Six pairs in 10 random-matrix levels, with repulsive pairing

A grain has 10 twofold levels at ε₁, …, ε₁₀ = 0, 1.6, 2.6, 3.5, 3.6, 6, 6.4, 7.5, 8.7, 9. With b_i† creating a pair in level i and n_i = b_i†b_i = 0 or 1, H = Σ 2ε_i n_i − Σ G_ij b_i†b_j, where G_ij = −3 for all i and j. Bound the lowest energy E of 12 electrons that are all paired (210 states).

After allowing for any numerical error, bounds are rounded outwards (lower ones down, upper ones up). Gaps come from the printed numbers.

The best single filling of six levels gives E ≤ 34.6 + 18 = 52.6. Second-order perturbation theory lowers that by 3²/0.8 + 3²/3 + 3²/5.4 + 3²/5.6 + … (24 terms) ≈ 35.060, to 17.540, which the bounds below show to be under E. ⟨H⟩ is linear in the positive matrix P_ij = ⟨b_i†b_j⟩ of trace 6, and a single pair's energies are ≥ 0.62, 3.75, 5.74, 7.09, 9.32, …, so E ≥ 6·0.62 = 3.72. Yang's cap of 6·5/10 = 3 on P's eigenvalues gives E ≥ 3·0.62 + 3·3.75 ≥ 13.11.

Projected BCS gives E ≤ 46.045 and diagonalization gives E ≤ 45.151, a gain of 7.449 on the single filling, and gaps are shares of that. Minimizing ⟨H⟩ under more and more conditions that every state obeys (⪰ 0 marks a Gram matrix) gives lower bounds:
(1) P ⪰ 0, ⟨n_i⟩ ≤ 1 and Σ⟨n_i⟩ = 6 (55 moments, 20 ms): E ≥ 34.599, gap 142%. This optimum has |P(1,2)| = 0.23, above √((1 − ⟨n₁⟩)(1 − ⟨n₂⟩)) = √((1 − 1.00)(1 − 1.00)), which (2) forbids.
(2) Holes, ⟨b_i b_j†⟩ ⪰ 0 (55 moments, 30 ms): E ≥ 44.995, gap 2.1%.
(3) Positive density matrices for all 45 sets of two levels (100 moments, 0.1 s): E ≥ 44.995, no gain to these digits.
(4) ⟨n_i n_j⟩ ⪰ 0 and Σ_j ⟨n_i n_j⟩ = 6⟨n_i⟩ (100 moments, 0.1 s): E ≥ 44.998, gap 2.1%. This optimum violates (5), with the eigenvalue −0.056 at k = 7.
(5) The 20 matrices ⟨m b_i†b_j + (1 − m) b_j b_i†⟩ ⪰ 0, with m = n_k or 1 − n_k and i, j ≠ k (100 moments, 0.2 s): E ≥ 45.035, gap 1.6%.
(6) Both halves of (5) separately, with Σ_(k≠i,j) ⟨n_k b_i†b_j⟩ = 5 P_ij for i ≠ j (460 moments, 0.4 s): E ≥ 45.092, gap 0.79%.
At (5), dropping (2) gives 44.294, (3) gives 44.995 and (4) gives 45.009.

Some of the moments at some of these optima (uncertified), beside the trial states':
optimum | (1) | (2) | (4) | (6) | projected BCS | diagonalization
⟨n₁⟩ | 1.00 | 0.98 | 0.98 | 0.98 | 0.98 | 0.98
⟨n₃⟩ | 1.00 | 0.96 | 0.96 | 0.96 | 0.97 | 0.96
⟨n₄⟩ | 1.00 | 0.95 | 0.95 | 0.95 | 0.96 | 0.95
⟨n₅⟩ | 1.00 | 0.95 | 0.95 | 0.95 | 0.96 | 0.95
⟨n₆⟩ | 1.00 | 0.79 | 0.80 | 0.78 | 0.93 | 0.75
⟨n₇⟩ | 0.00 | 0.21 | 0.20 | 0.22 | 0.07 | 0.24
⟨n₈⟩ | 0.00 | 0.08 | 0.09 | 0.08 | 0.06 | 0.08
⟨n₉⟩ | 0.00 | 0.06 | 0.06 | 0.06 | 0.05 | 0.06
⟨n₁₀⟩ | 0.00 | 0.06 | 0.06 | 0.05 | 0.04 | 0.06
P(6,1) | −0.18 | 0.04 | 0.04 | 0.03 | 0.03 | 0.03
P(6,5) | −0.20 | 0.07 | 0.08 | 0.07 | 0.05 | 0.06
P(6,7) | 0.00 | −0.39 | −0.38 | −0.39 | −0.15 | −0.41
P(6,8) | 0.00 | −0.15 | −0.17 | −0.14 | −0.13 | −0.11
P(6,10) | 0.00 | −0.09 | −0.09 | −0.07 | −0.12 | −0.07
P's top eigenvalue | 1.24 | 1.46 | 1.47 | 1.41 | 1.32 | 1.37

So E is 45.092 to 45.151, with the lower bound from step (6), whose own certificate isn't printed. Other sectors are bounded by separate runs of step (6) and of the trial states. With levels 6 and 7 blocked by single electrons (energy 6 + 6.4) and five pairs in the rest, the total is 45.238 to 45.266. Breaking that pair changes the energy by 0.087 to 0.174, against 0.4 without interaction. With levels 5 and 7 blocked by single electrons (energy 3.6 + 6.4) and five pairs in the rest, the total is 47.250 to 47.295. Breaking that pair changes the energy by 2.099 to 2.203, against 2.8 without interaction.